# Anderson's bound from overlapping clusters, with boundary terms: 6 electrons in 6 orbitals of the cation C[NH+]=[SiH]O

The cation CH₆NOSi⁺ (SMILES C[NH+]=[SiH]O). Bond lengths in Å: C–N 1.46; N–Si 1.67; C–H7 1.09. We keep 6 electrons in 6 atom-centred combinations of RHF/6-31G orbitals, and freeze the other 34. They are 1 = sp(C→N), 2 = sp(N→C), 3 = sp(C→H7), 4 = s(H7), 5 = p(N), 6 = p(Si). Only the Coulomb integrals (pp|qq) and the larger exchange integrals (pq|pq) are kept, and the mean field of the others is included in h. Off-diagonal elements of h that are smaller than 30 millihartree are dropped.

H = Σ h_pq E_pq + ½ Σ (pq|rs) (E_pq E_rs − δ_qr E_ps), where E_pq = a†_p↑ a_q↑ + a†_p↓ a_q↓. It is defined by these rounded integrals, in units of 10 millihartree, with h_pq = h_qp and (pq|rs) = (qp|rs) = (rs|pq). Any others are zero.
h11 = −280, h22 = −330, h33 = −269, h44 = −206, h55 = −289, h66 = −146, h12 = −44, h13 = −5, h14 = −4, h23 = −6, h24 = −5, h34 = −40, h35 = −8, h56 = −11
(11|11) = 76, (11|22) = 50, (11|33) = 64, (11|44) = 37, (11|55) = 38, (11|66) = 19, (22|22) = 92, (22|33) = 38, (22|44) = 26, (22|55) = 68, (22|66) = 25, (33|33) = 79, (33|44) = 49, (33|55) = 31, (33|66) = 17, (44|44) = 83, (44|55) = 23, (44|66) = 14, (55|55) = 68, (55|66) = 26, (66|66) = 38
(13|13) = 7, (25|25) = 7

Proved bounds are rounded outwards, and the gaps between them come from the printed numbers. Means, estimates and other approximate numbers below are rounded one at a time, so a list of them can miss its exact total in the last digit, and one that shows as zero may just be small. The bounds and gains that are used to compare choices come from unrounded coefficients, so a proof with rounded ones can differ from them. Choices that are combined are tuned again together, so their gains do not simply add.

The aim is to bound the lowest energy E of 6 electrons from below. If H is a sum of terms H_c on small clusters, and each has the lowest level e_c, then every H_c − e_c is a sum of squares, and E ≥ Σ e_c. Let z1 = E_11 − 1 be the excess of electrons in orbital 1, S1 its spin, T12 = E_12 + E_21 a hop and P12 = (E_12² + E_21²)/2 a pair hop, and so on.

## A trial state

For an upper bound use a Gutzwiller state ψ. Start from the determinant with these molecular orbitals, given as unnormalized combinations of orbitals 1 to 6:
two electrons in each of (31, 50, 0, 0, 0, 0), (0, 0, 50, 49, 1, −3) and (0, 0, 2, −2, 50, 21)
Expand it in occupations of the original orbitals, and multiply each term by g_p for every doubly occupied p, with g = (1, 0.7, 0.95, 0.7, 0.85, 0.6).
Summing exactly over its determinants gives ⟨z⟩ ≈ (−0.24, 0.24, 0.14, −0.14, 0.65, −0.65) and E ≤ −1174.01.

## Making H short-ranged

Choose a few clusters so that every hop and exchange integral lies in one, preferring those whose couplings are strong and share an orbital: A = {1, 2, 3, 4}, B = {1, 2, 3, 5} and C = {3, 4, 5, 6}. We allow at most three clusters of four orbitals, and stop sooner if an extra one would add little in that respect.
In terms of the z, H has the constant −1002, the linear terms −37.5 z1 − 80.5 z2 − 34 z3 − 15.5 z4 − 72.5 z5 − 26 z6, and the repulsion ½ Σ J_pq z_p z_q, with J_pq = (pp|qq) − ½ (pq|pq) for p ≠ q and J_pp = (pp|pp). An exchange integral also contributes (pq|pq)(P_pq − 2 S_p·S_q). The repulsion reaches beyond the clusters, so split it into a part that fits inside them and a long-ranged part W(z) that is a sum of squares when the charges add up to zero. The more is kept inside, the less is lost with W. Tuned numerically for clusters that share each term equally, and rounded, the part inside is
8.2 z1² + 10.5 z2² + 9.2 z3² + 12.6 z4² + 12.6 z5² + 28.9 z6² − 15.2 z1 z2 + 2.1 z1 z3 − 19.9 z1 z4 − 12 z1 z5 − 25.5 z2 z3 − 36.1 z2 z4 + 8.4 z2 z5 − 10.1 z3 z4 − 15.3 z3 z5 + 1.5 z3 z6 − 21.8 z4 z5 + 14.6 z5 z6
Exact elimination shows that the rest, W, is nonnegative for charges that add up to zero. So W(z − m) ≥ 0 for m = (−0.2, 0.2, 0.1, −0.1, 0.7, −0.7), which is near ⟨z⟩ and has the same sum as z. Dropping that square leaves W(z) − W(z − m), which has at most a constant and terms that are linear in z. Since Σ z = 0, we can also take a tuned chemical potential μ = −22.4 from every linear term and put it in the constant, which matters because the number of electrons in a cluster is not fixed. Then
H ≥ −1002.066 + 7.87 z1 − 35.03 z2 + 11.13 z3 + 29.63 z4 − 26.75 z5 + 19.59 z6 + 8.2 z1² + 10.5 z2² + 9.2 z3² + 12.6 z4² + 12.6 z5² + 28.9 z6² − 15.2 z1 z2 + 2.1 z1 z3 − 19.9 z1 z4 − 12 z1 z5 − 25.5 z2 z3 − 36.1 z2 z4 + 8.4 z2 z5 − 10.1 z3 z4 − 15.3 z3 z5 + 1.5 z3 z6 − 21.8 z4 z5 + 14.6 z5 z6 − 44 T12 − 5 T13 − 14 S1·S3 + 7 P13 − 4 T14 − 6 T23 − 5 T24 − 14 S2·S5 + 7 P25 − 40 T34 − 8 T35 − 11 T56

## Equal shares

Divide each term about equally among the clusters that contain it:
HA = 3.9 z1 − 17.5 z2 + 3.7 z3 + 14.8 z4 + 4.1 z1² + 5.3 z2² + 3.1 z3² + 6.3 z4² − 7.6 z1 z2 − 22 T12 + 1.1 z1 z3 − 2.5 T13 − 7 S1·S3 + 3.5 P13 − 19.9 z1 z4 − 4 T14 − 12.8 z2 z3 − 3 T23 − 36.1 z2 z4 − 5 T24 − 5 z3 z4 − 20 T34
HB = 3.97 z1 − 17.53 z2 + 3.7 z3 − 13.4 z5 + 4.1 z1² + 5.2 z2² + 3.1 z3² + 6.3 z5² − 7.6 z1 z2 − 22 T12 + z1 z3 − 2.5 T13 − 7 S1·S3 + 3.5 P13 − 12 z1 z5 − 12.7 z2 z3 − 3 T23 + 8.4 z2 z5 − 14 S2·S5 + 7 P25 − 7.7 z3 z5 − 4 T35
HC = 3.73 z3 + 14.83 z4 − 13.35 z5 + 19.59 z6 + 3 z3² + 6.3 z4² + 6.3 z5² + 28.9 z6² − 5.1 z3 z4 − 20 T34 − 7.6 z3 z5 − 4 T35 + 1.5 z3 z6 − 21.8 z4 z5 + 14.6 z5 z6 − 11 T56

| cluster | lowest level, rounded down, with its three best numbers of electrons |
| --- | --- |
| A | −66.4 with 0 (singlet); −65.93 with 3 (doublet); −74.39 with 4 (singlet) |
| B | −46.16 with 4 (singlet); −46.19 with 5 (doublet); −46.23 with 6 (singlet) |
| C | −42.62 with 3 (doublet); −58.05 with 4 (singlet); −43.53 with 5 (doublet) |

So E ≥ −1002.066 − 74.39 − 46.23 − 58.05 = −1180.736.

## Where the clusters disagree

The bound can be low because we dropped a square, or because the separate ground states of the clusters fail to fit together into one state of all the electrons. To fit, they must at least agree about the orbitals that they share. We compare seven types of operator on those orbitals: charges, squared charges, products of charges, hops, spin couplings, pair hops and hops times charges, by which we mean (z_p + z_q) T_pq. Here are the means in those ground states, for up to three operators of each type, on which they differ most.

| operator | in each cluster | in ψ |
| --- | --- | --- |
| z3 | 0.19 in A, 0.99 in B, 0.06 in C | 0.14 |
| z4 | −0.19 in A, −0.06 in C | −0.14 |
| z5 | 1.00 in B, 0.60 in C | 0.65 |
| z1² | 0.48 in A, 0.45 in B | 0.45 |
| z3² | 0.44 in A, 1.00 in B, 0.42 in C | 0.42 |
| z5² | 1.00 in B, 0.63 in C | 0.67 |
| z1 z3 | −0.05 in A, −0.22 in B | −0.03 |
| T13 | −0.02 in A, 0.03 in B | 0.00 |
| P13 | −0.01 in A, −0.06 in B | 0.00 |
| z2 z3 | 0.05 in A, 0.22 in B | 0.03 |
| T23 | −0.10 in A, −0.02 in B | 0.00 |
| P23 | 0.00 in A, −0.03 in B | 0.00 |
| z3 z5 | 0.99 in B, 0.00 in C | 0.09 |
| T35 | 0.00 in B, 0.16 in C | 0.18 |
| (z3 + z5) T35 | 0.00 in B, 0.07 in C | 0.09 |

Adding x times an operator to one cluster and taking it from another leaves the sum unchanged. To first order it raises the bound by x times the difference of the means, so it should be added where its mean is larger. But that holds only until another level of a cluster becomes its lowest, which can be almost at once, as tuning μ tends to leave two levels nearly tied. So the means are only a guide. Even operators that aren't in H can be moved.

Here is the bound when some types of operator may be moved in the best way, with μ and the split of the repulsion tuned again each time (computed, not proved). With exactly equal shares it is about −1180.59, and all the types together would give about −1175.12. To find which of them matter, add them one at a time, best first. Stop at four, or once all the rest would gain less than 1 millihartree or 8% of the remaining gap to the upper bound. Besides rounding, two things can make a proof fall short of these bounds: its tuning favours small coefficients, and leaves W a safety margin.

Alone: charges, −1179.89; squared charges, −1180.52; products of charges, −1180.22; hops, −1177.29; spin couplings, −1179.70; pair hops, −1180.26; hops times charges, −1180.15. Take the hops.

Adding next: charges, −1176.49; squared charges, −1177.04; products of charges, −1176.55; spin couplings, −1177.15; pair hops, −1177.28; hops times charges, −1177.25. Take the charges.

Adding next: squared charges, −1175.55; products of charges, −1175.32; spin couplings, −1175.93; pair hops, −1176.21; hops times charges, −1176.45. Take the products of charges.

Adding next: squared charges, −1175.30; spin couplings, −1175.19; pair hops, −1175.29; hops times charges, −1175.26. Take the spin couplings.

## A second bound

Tuned again for that choice, and rounded, the part inside is
16 z1² + 18 z2² + 0.6 z3² + 26.4 z4² + 3.9 z5² + 22 z6² − 0.4 z1 z3 − 0.1 z1 z4 − 14.1 z1 z5 − 28.9 z2 z3 − 17.1 z2 z4 + 6.4 z2 z5 − 5 z3 z4 − 38 z3 z5 − 18.9 z3 z6 − 22.2 z4 z5 + 1.9 z4 z6 − 1.1 z5 z6
Exact elimination shows that the new W is also nonnegative for charges that add up to zero. With the same m, and μ = −18.2,
H ≥ −1002 + 7.45 z1 − 35.55 z2 + 10.95 z3 + 29.45 z4 − 27.55 z5 + 18.95 z6 + 16 z1² + 18 z2² + 0.6 z3² + 26.4 z4² + 3.9 z5² + 22 z6² − 0.4 z1 z3 − 0.1 z1 z4 − 14.1 z1 z5 − 28.9 z2 z3 − 17.1 z2 z4 + 6.4 z2 z5 − 5 z3 z4 − 38 z3 z5 − 18.9 z3 z6 − 22.2 z4 z5 + 1.9 z4 z6 − 1.1 z5 z6 − 44 T12 − 5 T13 − 14 S1·S3 + 7 P13 − 4 T14 − 6 T23 − 5 T24 − 14 S2·S5 + 7 P25 − 40 T34 − 8 T35 − 11 T56

Letting the hops, charges, products of charges and spin couplings move, and rounding, gives
HA = −7.1 z1 − 11.2 z2 + 0.1 z3 + 5.6 z4 + 8 z1² + 9 z2² + 0.2 z3² + 13.2 z4² + 12.6 z1 z2 − 7.1 T12 − 0.2 z1 z3 − 4.5 T13 − 7 S1·S3 + 3.5 P13 − 0.1 z1 z4 − 4 T14 − 20.7 z2 z3 − 5.8 T23 − 2.4 S2·S3 − 17.1 z2 z4 − 5 T24 − 2.5 z3 z4 − 14.7 T34 − 6.1 S3·S4
HB = 14.55 z1 − 24.35 z2 + 2.7 z3 − 7.3 z5 + 8 z1² + 9 z2² + 0.2 z3² + 1.9 z5² − 12.6 z1 z2 − 36.9 T12 − 0.2 z1 z3 − 0.5 T13 − 7 S1·S3 + 3.5 P13 − 14.1 z1 z5 − 8.2 z2 z3 − 0.2 T23 + 2.4 S2·S3 + 6.4 z2 z5 − 14 S2·S5 + 7 P25 − 1.4 z3 z5 − 0.4 S3·S5
HC = 8.15 z3 + 23.85 z4 − 20.25 z5 + 18.95 z6 + 0.2 z3² + 13.2 z4² + 2 z5² + 22 z6² − 2.5 z3 z4 − 25.3 T34 + 6.1 S3·S4 − 36.6 z3 z5 − 8 T35 + 0.4 S3·S5 − 18.9 z3 z6 − 22.2 z4 z5 + 1.9 z4 z6 − 1.1 z5 z6 − 11 T56

| cluster | lowest level, rounded down, with its three best numbers of electrons |
| --- | --- |
| A | −32.95 with 2 (singlet); −32.92 with 4 (singlet); −32.88 with 5 (doublet) |
| B | −67.62 with 4 (singlet); −67.62 with 5 (doublet); −67.62 with 6 (singlet) |
| C | −72.7 with 0 (singlet); −72.73 with 4 (singlet); −72.71 with 5 (doublet) |

So E ≥ −1002 − 32.95 − 67.62 − 72.73 = −1175.3.

The lower bound is at most 1.29 below the upper bound. Evaluating each nonnegative part in ψ shows where that slack lies.

| part | slack |
| --- | --- |
| the dropped square W(z − m) | 0.00 |
| cluster A, above its lowest level | 0.32 |
| cluster B, above its lowest level | 0.87 |
| cluster C, above its lowest level | 0.10 |

## Result

So −1175.30 ≤ E ≤ −1174.01 is proved for this Hamiltonian. The window is 1.29 wide (about 13 millihartree). Diagonalizing in floating point gives E ≈ −1174.70, which isn't part of the proof.

# The same method for 6 electrons in 6 orbitals of the cation C[NH+]=[SiH]O with its C–H7 bond stretched to 1.20 Å

The cation CH₆NOSi⁺ (SMILES C[NH+]=[SiH]O), with its C–H7 bond stretched from 1.09 to 1.20 Å. Bond lengths in Å: C–N 1.46; N–Si 1.67. We keep 6 electrons in 6 atom-centred combinations of RHF/6-31G orbitals, and freeze the other 34. They are 1 = sp(C→N), 2 = sp(N→C), 3 = sp(C→H7), 4 = s(H7), 5 = p(N), 6 = p(Si). Only the Coulomb integrals (pp|qq) and the larger exchange integrals (pq|pq) are kept, and the mean field of the others is included in h. Off-diagonal elements of h that are smaller than 30 millihartree are dropped.

H = Σ h_pq E_pq + ½ Σ (pq|rs) (E_pq E_rs − δ_qr E_ps), where E_pq = a†_p↑ a_q↑ + a†_p↓ a_q↓. It is defined by these rounded integrals, in units of 10 millihartree, with h_pq = h_qp and (pq|rs) = (qp|rs) = (rs|pq). Any others are zero.
h11 = −277, h22 = −328, h33 = −265, h44 = −203, h55 = −288, h66 = −146, h12 = −44, h13 = −5, h14 = −3, h23 = −6, h24 = −4, h34 = −34, h35 = −8, h56 = −11
(11|11) = 76, (11|22) = 50, (11|33) = 63, (11|44) = 35, (11|55) = 38, (11|66) = 19, (22|22) = 92, (22|33) = 38, (22|44) = 25, (22|55) = 68, (22|66) = 25, (33|33) = 77, (33|44) = 46, (33|55) = 31, (33|66) = 17, (44|44) = 80, (44|55) = 23, (44|66) = 14, (55|55) = 68, (55|66) = 26, (66|66) = 38
(13|13) = 7, (25|25) = 7

The aim is to bound the lowest energy E of 6 electrons from below.

## A trial state

For an upper bound use a Gutzwiller state ψ. Start from the determinant with these molecular orbitals, given as unnormalized combinations of orbitals 1 to 6:
two electrons in each of (34, 50, 0, −1, 0, 0), (0, 0, 48, 50, 1, −3) and (0, 0, 2, −2, 50, 21)
Expand it in occupations of the original orbitals, and multiply each term by g_p for every doubly occupied p, with g = (0.9, 0.75, 0.95, 0.65, 0.8, 0.6).
Summing exactly over its determinants gives ⟨z⟩ ≈ (−0.23, 0.23, 0.11, −0.11, 0.62, −0.62) and E ≤ −1154.94.

## Making H short-ranged

Choose a few clusters so that every hop and exchange integral lies in one, preferring those whose couplings are strong and share an orbital: A = {1, 2, 3, 4}, B = {1, 2, 3, 5} and C = {3, 4, 5, 6}. We allow at most three clusters of four orbitals, and stop sooner if an extra one would add little in that respect.
In terms of the z, H has the constant −996, the linear terms −37.5 z1 − 79.5 z2 − 35 z3 − 20 z4 − 71.5 z5 − 26 z6, and the repulsion ½ Σ J_pq z_p z_q, with J_pq = (pp|qq) − ½ (pq|pq) for p ≠ q and J_pp = (pp|pp). An exchange integral also contributes (pq|pq)(P_pq − 2 S_p·S_q). The repulsion reaches beyond the clusters, so split it into a part that fits inside them and a long-ranged part W(z) that is a sum of squares when the charges add up to zero. Tuned numerically for clusters that share each term equally, and rounded, the part inside is
9.1 z1² + 11.4 z2² + 9.2 z3² + 12.2 z4² + 11.6 z5² + 28.1 z6² − 13.3 z1 z2 + 3.5 z1 z3 − 19.6 z1 z4 − 12.5 z1 z5 − 23.2 z2 z3 − 34.9 z2 z4 + 8 z2 z5 − 11 z3 z4 − 15.4 z3 z5 + 1.9 z3 z6 − 22.1 z4 z5 + 0.2 z4 z6 + 12.8 z5 z6
Exact elimination shows that the rest, W, is nonnegative for charges that add up to zero. So W(z − m) ≥ 0 for m = (−0.2, 0.2, 0.1, −0.1, 0.6, −0.6), which is near ⟨z⟩ and has the same sum as z. Dropping that square leaves W(z) − W(z − m), which has at most a constant and terms that are linear in z. Since Σ z = 0, we can also take a tuned chemical potential μ = −25.7 from every linear term and put it in the constant, which matters because the number of electrons in a cluster is not fixed. Then
H ≥ −996.043 + 8.34 z1 − 33.59 z2 + 10.68 z3 + 25.68 z4 − 25.51 z5 + 19.87 z6 + 9.1 z1² + 11.4 z2² + 9.2 z3² + 12.2 z4² + 11.6 z5² + 28.1 z6² − 13.3 z1 z2 + 3.5 z1 z3 − 19.6 z1 z4 − 12.5 z1 z5 − 23.2 z2 z3 − 34.9 z2 z4 + 8 z2 z5 − 11 z3 z4 − 15.4 z3 z5 + 1.9 z3 z6 − 22.1 z4 z5 + 0.2 z4 z6 + 12.8 z5 z6 − 44 T12 − 5 T13 − 14 S1·S3 + 7 P13 − 3 T14 − 6 T23 − 4 T24 − 14 S2·S5 + 7 P25 − 34 T34 − 8 T35 − 11 T56

## Equal shares

Divide each term about equally among the clusters that contain it:
HA = 4.2 z1 − 16.8 z2 + 3.6 z3 + 12.8 z4 + 4.5 z1² + 5.7 z2² + 3.1 z3² + 6.1 z4² − 6.7 z1 z2 − 22 T12 + 1.8 z1 z3 − 2.5 T13 − 7 S1·S3 + 3.5 P13 − 19.6 z1 z4 − 3 T14 − 11.6 z2 z3 − 3 T23 − 34.9 z2 z4 − 4 T24 − 5.5 z3 z4 − 17 T34
HB = 4.14 z1 − 16.79 z2 + 3.6 z3 − 12.8 z5 + 4.6 z1² + 5.7 z2² + 3.1 z3² + 5.8 z5² − 6.6 z1 z2 − 22 T12 + 1.7 z1 z3 − 2.5 T13 − 7 S1·S3 + 3.5 P13 − 12.5 z1 z5 − 11.6 z2 z3 − 3 T23 + 8 z2 z5 − 14 S2·S5 + 7 P25 − 7.7 z3 z5 − 4 T35
HC = 3.48 z3 + 12.88 z4 − 12.71 z5 + 19.87 z6 + 3 z3² + 6.1 z4² + 5.8 z5² + 28.1 z6² − 5.5 z3 z4 − 17 T34 − 7.7 z3 z5 − 4 T35 + 1.9 z3 z6 − 22.1 z4 z5 + 0.2 z4 z6 + 12.8 z5 z6 − 11 T56

| cluster | lowest level, rounded down, with its three best numbers of electrons |
| --- | --- |
| A | −60.9 with 0 (singlet); −60.65 with 3 (doublet); −67.94 with 4 (singlet) |
| B | −46.03 with 4 (singlet); −46.03 with 5 (doublet); −45.99 with 6 (singlet) |
| C | −38.11 with 3 (doublet); −51.52 with 4 (singlet); −39.77 with 5 (doublet) |

So E ≥ −996.043 − 67.94 − 46.03 − 51.52 = −1161.533.

## Where the clusters disagree

The bound can be low because we dropped a square, or because the separate ground states of the clusters fail to fit together into one state of all the electrons. Here are the means in those ground states, for up to three operators of each type, on which they differ most.

| operator | in each cluster | in ψ |
| --- | --- | --- |
| z2 | 0.31 in A, 0.15 in B | 0.23 |
| z3 | 0.17 in A, −0.28 in B, 0.03 in C | 0.11 |
| z5 | 0.29 in B, 0.59 in C | 0.62 |
| z3² | 0.42 in A, 0.37 in B, 0.40 in C | 0.39 |
| z5² | 0.37 in B, 0.62 in C | 0.65 |
| z1 z2 | −0.48 in A, −0.45 in B | −0.44 |
| z1 z3 | −0.05 in A, −0.08 in B | −0.03 |
| T13 | −0.01 in A, 0.15 in B | 0.02 |
| S1·S3 | 0.01 in A, 0.04 in B | 0.00 |
| (z1 + z3) T13 | 0.01 in A, −0.03 in B | 0.00 |
| T23 | −0.06 in A, 0.21 in B | 0.02 |
| S2·S3 | −0.01 in A, −0.05 in B | 0.00 |
| z3 z5 | −0.36 in B, −0.02 in C | 0.07 |
| T35 | 1.63 in B, 0.18 in C | 0.19 |
| S3·S5 | −0.46 in B, 0.00 in C | 0.00 |
| P35 | 0.19 in B, 0.00 in C | 0.00 |
| (z3 + z5) T35 | 0.01 in B, 0.07 in C | 0.09 |

Here is the bound when some types of operator may be moved in the best way, with μ and the split of the repulsion tuned again each time (computed, not proved). With exactly equal shares it is about −1161.39, and all the types together would give about −1156.09.

Alone: charges, −1160.66; squared charges, −1161.32; products of charges, −1161.01; hops, −1158.32; spin couplings, −1160.50; pair hops, −1161.04; hops times charges, −1160.95. Take the hops.

Adding next: charges, −1157.50; squared charges, −1158.01; products of charges, −1157.54; spin couplings, −1158.19; pair hops, −1158.31; hops times charges, −1158.28. Take the charges.

Adding next: squared charges, −1156.50; products of charges, −1156.29; spin couplings, −1156.94; pair hops, −1157.22; hops times charges, −1157.46. Take the products of charges.

Adding next: squared charges, −1156.27; spin couplings, −1156.17; pair hops, −1156.26; hops times charges, −1156.24. Take the spin couplings.

## A second bound

Tuned again for that choice, and rounded, the part inside is
16.3 z1² + 18.3 z2² + 0.6 z3² + 26.6 z4² + 3.8 z5² + 21.6 z6² + 0.7 z1 z2 − 13.8 z1 z5 − 27.5 z2 z3 − 16 z2 z4 + 6.7 z2 z5 − 5.2 z3 z4 − 37 z3 z5 − 18.2 z3 z6 − 20.5 z4 z5 + 3.3 z4 z6 − 1.5 z5 z6
Exact elimination shows that the new W is also nonnegative for charges that add up to zero. With the same m, and μ = −21.5,
H ≥ −996.041 + 7.31 z1 − 34.65 z2 + 9.84 z3 + 24.82 z4 − 26.61 z5 + 18.77 z6 + 16.3 z1² + 18.3 z2² + 0.6 z3² + 26.6 z4² + 3.8 z5² + 21.6 z6² + 0.7 z1 z2 − 13.8 z1 z5 − 27.5 z2 z3 − 16 z2 z4 + 6.7 z2 z5 − 5.2 z3 z4 − 37 z3 z5 − 18.2 z3 z6 − 20.5 z4 z5 + 3.3 z4 z6 − 1.5 z5 z6 − 44 T12 − 5 T13 − 14 S1·S3 + 7 P13 − 3 T14 − 6 T23 − 4 T24 − 14 S2·S5 + 7 P25 − 34 T34 − 8 T35 − 11 T56

Letting the hops, charges, products of charges and spin couplings move, and rounding, gives
HA = −7.1 z1 − 11.5 z2 + z3 + 5.6 z4 + 8.2 z1² + 9.2 z2² + 0.2 z3² + 13.3 z4² + 12.1 z1 z2 − 7.4 T12 − 0.3 S1·S2 + 0.2 z1 z3 − 4.1 T13 − 7 S1·S3 + 3.5 P13 − 3 T14 − 19.4 z2 z3 − 5.1 T23 − 2.5 S2·S3 − 16 z2 z4 − 4 T24 − 2.6 z3 z4 − 13 T34 − 5.7 S3·S4
HB = 14.41 z1 − 23.15 z2 + 2.6 z3 − 7.1 z5 + 8.1 z1² + 9.1 z2² + 0.2 z3² + 1.9 z5² − 11.4 z1 z2 − 36.6 T12 + 0.3 S1·S2 − 0.2 z1 z3 − 0.9 T13 − 7 S1·S3 + 3.5 P13 − 13.8 z1 z5 − 8.1 z2 z3 − 0.9 T23 + 2.5 S2·S3 + 6.7 z2 z5 − 14 S2·S5 + 7 P25 − 1.4 z3 z5 − 0.4 S3·S5
HC = 6.24 z3 + 19.22 z4 − 19.51 z5 + 18.77 z6 + 0.2 z3² + 13.3 z4² + 1.9 z5² + 21.6 z6² − 2.6 z3 z4 − 21 T34 + 5.7 S3·S4 − 35.6 z3 z5 − 8 T35 + 0.4 S3·S5 − 18.2 z3 z6 − 20.5 z4 z5 + 3.3 z4 z6 − 1.5 z5 z6 − 11 T56

| cluster | lowest level, rounded down, with its three best numbers of electrons |
| --- | --- |
| A | −29.68 with 2 (singlet); −29.7 with 3 (doublet); −29.72 with 4 (singlet) |
| B | −67.24 with 4 (singlet); −67.21 with 5 (doublet); −67.18 with 6 (singlet) |
| C | −62.82 with 0 (singlet); −63.36 with 4 (singlet); −63.36 with 5 (doublet) |

So E ≥ −996.041 − 29.72 − 67.24 − 63.36 = −1156.361.

The lower bound is at most 1.43 below the upper bound.

| part | slack |
| --- | --- |
| the dropped square W(z − m) | 0.10 |
| cluster A, above its lowest level | 0.28 |
| cluster B, above its lowest level | 0.91 |
| cluster C, above its lowest level | 0.13 |
| rounding of the total and of the rows above | 0.01 |

## Result

So, rounding outwards, −1156.37 ≤ E ≤ −1154.94 is proved for this Hamiltonian. The window is 1.43 wide (about 14 millihartree). Diagonalizing in floating point gives E ≈ −1155.67, which isn't part of the proof.

# The same method for 6 electrons in 6 orbitals of the cation C[NH+]=[SiH]O with its C–H7 bond stretched to 1.60 Å

The cation CH₆NOSi⁺ (SMILES C[NH+]=[SiH]O), with its C–H7 bond stretched from 1.09 to 1.60 Å. Bond lengths in Å: C–N 1.46; N–Si 1.67. We keep 6 electrons in 6 atom-centred combinations of RHF/6-31G orbitals, and freeze the other 34. They are 1 = sp(C→N), 2 = sp(N→C), 3 = sp(C→H7), 4 = s(H7), 5 = p(N), 6 = p(Si). Only the Coulomb integrals (pp|qq) and the larger exchange integrals (pq|pq) are kept, and the mean field of the others is included in h. Off-diagonal elements of h that are smaller than 30 millihartree are dropped.

H = Σ h_pq E_pq + ½ Σ (pq|rs) (E_pq E_rs − δ_qr E_ps), where E_pq = a†_p↑ a_q↑ + a†_p↓ a_q↓. It is defined by these rounded integrals, in units of 10 millihartree, with h_pq = h_qp and (pq|rs) = (qp|rs) = (rs|pq). Any others are zero.
h11 = −269, h22 = −324, h33 = −250, h44 = −187, h55 = −285, h66 = −145, h12 = −44, h13 = −5, h23 = −4, h34 = −18, h35 = −9, h56 = −11
(11|11) = 76, (11|22) = 50, (11|33) = 60, (11|44) = 29, (11|55) = 38, (11|66) = 19, (22|22) = 92, (22|33) = 37, (22|44) = 22, (22|55) = 69, (22|66) = 25, (33|33) = 70, (33|44) = 38, (33|55) = 30, (33|66) = 17, (44|44) = 72, (44|55) = 20, (44|66) = 13, (55|55) = 69, (55|66) = 26, (66|66) = 38
(13|13) = 6, (25|25) = 7

The aim is to bound the lowest energy E of 6 electrons from below.

## A trial state

For an upper bound use a Gutzwiller state ψ. Start from the determinant with these molecular orbitals, given as unnormalized combinations of orbitals 1 to 6:
two electrons in each of (13, 20, 1, −1, 0, 0), (0, 0, 15, 20, 1, −1) and (0, 0, 2, −1, 20, 8)
Expand it in occupations of the original orbitals, and multiply each term by g_p for every doubly occupied p, with g = (1, 0.7, 0.95, 0.45, 0.75, 0.6).
Summing exactly over its determinants gives ⟨z⟩ ≈ (−0.21, 0.20, 0.06, −0.04, 0.60, −0.62) and E ≤ −1101.08.

## Making H short-ranged

Choose a few clusters so that every hop and exchange integral lies in one, preferring those whose couplings are strong and share an orbital: A = {1, 2, 3, 5}, B = {1, 3, 4, 5} and C = {2, 3, 5, 6}. We allow at most three clusters of four orbitals, and stop sooner if an extra one would add little in that respect.
In terms of the z, H has the constant −973.5, the linear terms −38 z1 − 78.5 z2 − 36 z3 − 29 z4 − 71 z5 − 26 z6, and the repulsion ½ Σ J_pq z_p z_q, with J_pq = (pp|qq) − ½ (pq|pq) for p ≠ q and J_pp = (pp|pp). An exchange integral also contributes (pq|pq)(P_pq − 2 S_p·S_q). The repulsion reaches beyond the clusters, so split it into a part that fits inside them and a long-ranged part W(z) that is a sum of squares when the charges add up to zero. Tuned numerically for clusters that share each term equally, and rounded, the part inside is
8.6 z1² + 4.3 z2² + 9.6 z3² + 20 z4² + 8.6 z5² + 16.5 z6² − 21 z1 z2 + 19.7 z1 z3 + 18.7 z1 z4 − 6.8 z1 z5 − 12.2 z2 z3 + 8.8 z2 z5 − 5.9 z2 z6 − 0.3 z3 z4 − 20.3 z3 z5 − 10.5 z3 z6 − 14.5 z4 z5 − 2.2 z5 z6
Exact elimination shows that the rest, W, is nonnegative for charges that add up to zero. So W(z − m) ≥ 0 for m = (−0.2, 0.2, 0.1, −0.1, 0.6, −0.6), which is near ⟨z⟩ and has the same sum as z. Dropping that square leaves W(z) − W(z − m), which has at most a constant and terms that are linear in z. Since Σ z = 0, we can also take a tuned chemical potential μ = −33.4 from every linear term and put it in the constant, which matters because the number of electrons in a cluster is not fixed. Then
H ≥ −973.689 + 16.02 z1 − 24.42 z2 + 14.71 z3 + 20.27 z4 − 19.48 z5 + 25.15 z6 + 8.6 z1² + 4.3 z2² + 9.6 z3² + 20 z4² + 8.6 z5² + 16.5 z6² − 21 z1 z2 + 19.7 z1 z3 + 18.7 z1 z4 − 6.8 z1 z5 − 12.2 z2 z3 + 8.8 z2 z5 − 5.9 z2 z6 − 0.3 z3 z4 − 20.3 z3 z5 − 10.5 z3 z6 − 14.5 z4 z5 − 2.2 z5 z6 − 44 T12 − 5 T13 − 12 S1·S3 + 6 P13 − 4 T23 − 14 S2·S5 + 7 P25 − 18 T34 − 9 T35 − 11 T56

## Equal shares

Divide each term about equally among the clusters that contain it:
HA = 8 z1 − 12.2 z2 + 4.9 z3 − 6.5 z5 + 4.3 z1² + 2.1 z2² + 3.2 z3² + 2.9 z5² − 21 z1 z2 − 44 T12 + 9.8 z1 z3 − 2.5 T13 − 6 S1·S3 + 3 P13 − 3.4 z1 z5 − 6.1 z2 z3 − 2 T23 + 4.4 z2 z5 − 7 S2·S5 + 3.5 P25 − 6.8 z3 z5 − 3 T35
HB = 8.02 z1 + 4.9 z3 + 20.27 z4 − 6.5 z5 + 4.3 z1² + 3.2 z3² + 20 z4² + 2.9 z5² + 9.9 z1 z3 − 2.5 T13 − 6 S1·S3 + 3 P13 + 18.7 z1 z4 − 3.4 z1 z5 − 0.3 z3 z4 − 18 T34 − 6.8 z3 z5 − 3 T35 − 14.5 z4 z5
HC = −12.22 z2 + 4.91 z3 − 6.48 z5 + 25.15 z6 + 2.2 z2² + 3.2 z3² + 2.8 z5² + 16.5 z6² − 6.1 z2 z3 − 2 T23 + 4.4 z2 z5 − 7 S2·S5 + 3.5 P25 − 5.9 z2 z6 − 6.7 z3 z5 − 3 T35 − 10.5 z3 z6 − 2.2 z5 z6 − 11 T56

| cluster | lowest level, rounded down, with its three best numbers of electrons |
| --- | --- |
| A | −81 with 4 (singlet); −81.01 with 5 (doublet); −81.04 with 6 (singlet) |
| B | −31.03 with 3 (doublet); −31 with 4 (singlet); −31.03 with 5 (doublet) |
| C | −28.34 with 3 (doublet); −28.35 with 4 (singlet); −28.35 with 5 (doublet) |

So E ≥ −973.689 − 81.04 − 31.03 − 28.35 = −1114.109.

## Where the clusters disagree

The bound can be low because we dropped a square, or because the separate ground states of the clusters fail to fit together into one state of all the electrons. Here are the means in those ground states, for up to three operators of each type, on which they differ most.

| operator | in each cluster | in ψ |
| --- | --- | --- |
| z2 | 0.23 in A, 0.98 in C | 0.20 |
| z3 | 1.00 in A, 0.07 in B, 0.03 in C | 0.06 |
| z5 | 1.00 in A, 0.00 in B, 0.37 in C | 0.60 |
| z2² | 0.46 in A, 0.98 in C | 0.44 |
| z3² | 1.00 in A, 0.37 in B, 0.04 in C | 0.32 |
| z5² | 1.00 in A, 0.01 in B, 0.46 in C | 0.63 |
| T13 | 0.06 in A, 0.33 in B | 0.10 |
| P13 | −0.03 in A, −0.08 in B | 0.00 |
| (z1 + z3) T13 | 0.03 in A, −0.21 in B | 0.00 |
| z1 z5 | −0.23 in A, 0.00 in B | −0.13 |
| z2 z3 | 0.23 in A, 0.01 in C | 0.01 |
| T23 | −0.05 in A, 0.25 in C | 0.12 |
| (z2 + z3) T23 | −0.03 in A, 0.24 in C | 0.04 |
| z3 z5 | 1.00 in A, −0.01 in B, 0.00 in C | 0.02 |
| T35 | 0.00 in A, 0.20 in B, 0.30 in C | 0.32 |
| (z3 + z5) T35 | 0.00 in A, 0.01 in B, 0.13 in C | 0.16 |

Here is the bound when some types of operator may be moved in the best way, with μ and the split of the repulsion tuned again each time (computed, not proved). With exactly equal shares it is about −1113.95, and all the types together would give about −1102.14.

Alone: charges, −1107.49; squared charges, −1111.61; products of charges, −1110.68; hops, −1111.70; spin couplings, −1112.79; pair hops, −1113.60; hops times charges, −1113.73. Take the charges.

Adding next: squared charges, −1107.18; products of charges, −1107.28; hops, −1104.22; spin couplings, −1105.76; pair hops, −1106.68; hops times charges, −1107.36. Take the hops.

Adding next: squared charges, −1102.87; products of charges, −1103.65; spin couplings, −1104.06; pair hops, −1104.13; hops times charges, −1104.18. Take the squared charges.

Adding next: products of charges, −1102.25; spin couplings, −1102.80; pair hops, −1102.85; hops times charges, −1102.86. Take the products of charges.

## A second bound

Tuned again for that choice, and rounded, the part inside is
24.9 z1² + 31 z2² + 19.5 z3² + 28.9 z4² + 14.4 z5² + 13 z6² + 22 z1 z2 + 28.5 z1 z3 + 8.8 z1 z4 + 4.8 z1 z5 + 6.8 z2 z3 + 30.5 z2 z5 + 4.2 z2 z6 + 15.5 z3 z4 − 5.5 z3 z5 − 4.2 z3 z6 − 7.2 z4 z5
Exact elimination shows that the new W is also nonnegative for charges that add up to zero. With the same m, and μ = −31.1,
H ≥ −973.545 + 2.81 z1 − 37.66 z2 + 4.87 z3 + 11.81 z4 − 30.19 z5 + 14.68 z6 + 24.9 z1² + 31 z2² + 19.5 z3² + 28.9 z4² + 14.4 z5² + 13 z6² + 22 z1 z2 + 28.5 z1 z3 + 8.8 z1 z4 + 4.8 z1 z5 + 6.8 z2 z3 + 30.5 z2 z5 + 4.2 z2 z6 + 15.5 z3 z4 − 5.5 z3 z5 − 4.2 z3 z6 − 7.2 z4 z5 − 44 T12 − 5 T13 − 12 S1·S3 + 6 P13 − 4 T23 − 14 S2·S5 + 7 P25 − 18 T34 − 9 T35 − 11 T56

Letting the charges, hops, squared charges and products of charges move, and rounding, gives
HA = 2.8 z1 − 34.6 z2 + 2.2 z3 − 4.5 z5 + 24.9 z1² + 30.7 z2² + 0.2 z3² + z5² + 22 z1 z2 − 44 T12 + 16 z1 z3 − 3.8 T13 − 6 S1·S3 + 3 P13 + 5.2 z1 z5 + 0.1 T15 + 6.9 z2 z3 − 4 T23 + 21.6 z2 z5 − 0.1 T25 − 7 S2·S5 + 3.5 P25 − 1.2 z3 z5
HB = 0.01 z1 + 4.6 z3 + 11.81 z4 − 1.2 z5 + 19.1 z3² + 28.9 z4² + 0.6 z5² + 12.5 z1 z3 − 1.2 T13 − 6 S1·S3 + 3 P13 + 8.8 z1 z4 − 0.4 z1 z5 − 0.1 T15 + 15.5 z3 z4 − 18 T34 − 2.6 z3 z5 − 5.7 T35 − 7.2 z4 z5
HC = −3.06 z2 − 1.93 z3 − 24.49 z5 + 14.68 z6 + 0.3 z2² + 0.2 z3² + 12.8 z5² + 13 z6² − 0.1 z2 z3 + 8.9 z2 z5 + 0.1 T25 − 7 S2·S5 + 3.5 P25 + 4.2 z2 z6 − 1.7 z3 z5 − 3.3 T35 − 4.2 z3 z6 − 11 T56

| cluster | lowest level, rounded down, with its three best numbers of electrons |
| --- | --- |
| A | −78.73 with 2 (singlet); −78.7 with 3 (doublet); −78.74 with 4 (singlet) |
| B | −25.03 with 3 (doublet); −25.06 with 4 (singlet); −25 with 5 (doublet) |
| C | −25.14 with 4 (singlet); −25.21 with 5 (doublet); −25.19 with 6 (singlet) |

So E ≥ −973.545 − 78.74 − 25.06 − 25.21 = −1102.555.

The lower bound is at most 1.48 below the upper bound.

| part | slack |
| --- | --- |
| the dropped square W(z − m) | 0.10 |
| cluster A, above its lowest level | 0.57 |
| cluster B, above its lowest level | 0.46 |
| cluster C, above its lowest level | 0.34 |
| rounding of the total and of the rows above | 0.01 |

## Result

So, rounding outwards, −1102.56 ≤ E ≤ −1101.08 is proved for this Hamiltonian. The window is 1.48 wide (about 15 millihartree). Diagonalizing in floating point gives E ≈ −1101.95, which isn't part of the proof.